Barta's bound for the XY model on a polyhedron of 8 triangles and 8 quadrilaterals

For 14 spins 1/2, H = Σ (−SᵢˣSⱼˣ − SᵢʸSⱼʸ) over 28 bonds: the path 1–2–…–14, 1–3, 1–5, 1–9, 2–4, 2–8, 3–5, 4–7, 6–9, 6–11, 7–12, 8–14, 10–13, 10–14, 11–13, 12–14. Bound the lowest energy E with total Sᶻ = 0, and the step from E to the lowest energy with Sᶻ = 1.

Bounds are rounded outwards (lower ones down, upper ones up) unless marked “about”, and the stars' minima are rounded down. Errors and the step's range come from the printed bounds.

Every exchange element is −1/2, though the graph has odd loops, so E ≥ min Hψ/ψ for any ψ > 0 on the 3432 configurations with 7 spins down. If a counts antiparallel bonds, ψ = 1 has Hψ/ψ = −0.5a. As a is at most 24 and averages 28×2×7×7/(14×13) = 196/13, −12 ≤ E ≤ −7.538.

Take ψ = tᵃ with t = 1.11. Exchanging an antiparallel bond's spins adds −½t^(the change in a) to the diagonal energy. The worst configuration at each a:
a | configurations | down spins of the worst | Hψ/ψ
24 | 4 | {1,3,4,6,8,10,12} | −½(4t⁻² + 12t⁻⁴ + 8t⁻⁶) ≥ −7.715
22 | 16 | {1,2,4,6,8,10,12} | −½(t² + 7t⁻² + 10t⁻⁴ + 4t⁻⁶) ≥ −7.820
20 | 104 | {1,4,5,8,10,11,12} | −½(2t² + 2 + 12t⁻² + 4t⁻⁴) ≥ −8.420
18 | 536 | {1,3,7,8,10,11,12} | −½(3t² + 6 + 9t⁻²) ≥ −8.501
16 | 1168 | {2,3,6,7,8,10,11} | −½(6t² + 8 + 2t⁻²) ≥ −8.508
14 | 1016 | {2,4,6,7,8,10,11} | −½(2t⁴ + 7t² + 4 + t⁻²) ≥ −8.237
12 | 424 | {2,4,6…10} | −½(t⁶ + 2t⁴ + 7t² + 2) ≥ −7.766
10 | 136 | {1,3,5,6,9,10,11} | −½(2t⁶ + 4t⁴ + 4t²) ≥ −7.371
8 | 20 | {2…8} | −½(t⁶ + 2t⁴ + 5t²) ≥ −5.534
6 | 8 | {1…7} | −½(4t⁴ + 2t²) ≥ −4.269
So E ≥ −8.508. Raising t worsens the row a = 16, and lowering it a = 18. Numerically, those values of a hold 39% and 31% of the true state's weight.

For comparison, a star of d bonds with Sᶻ = m has its lowest level at −Δ/4 − ½√((d+1)²/4 + (Δ² − 1)m²) if |m| ≤ (d − 1)/2, where Δ = 0 is the zz coupling. Its polarized states, at Δd/4, lie higher. H is half the sum of the stars of 4 bonds around every site, with the minima −½√(2.5² − 1×0.5²), so E ≥ ½(−14×1.225) = −8.575.

The eigenvector certifies −8.00016 ≤ E ≤ −8.00015. Barta's and Rayleigh's bounds, each optimized, with parameters counted after symmetry and errors relative to that upper end:
  tᵃ (1 parameter): −8.504 (6.3%) and −7.916 (1.1%)
  a factor per bond (4 parameters): −8.474 (5.9%) and −7.938 (0.78%)
  + pairs at distance 2 (9 parameters): −8.153 (1.9%) and −7.9981 (0.026%)
  + all pairs (11 parameters): −8.124 (1.5%) and −7.9984 (0.022%)
Rayleigh's best t is about 1.138, and at its unrounded value Barta's bound is about −8.7.

With 6 spins down, such functions give [−7.998, −7.8294]. So by them alone the step lies between −7.998 + 7.9984 = 0.0004 and −7.8294 + 8.124 = 0.2946. That sector's eigenvector certifies [−7.83226, −7.83225], and the two eigenvectors narrow the difference to [0.16789, 0.16791].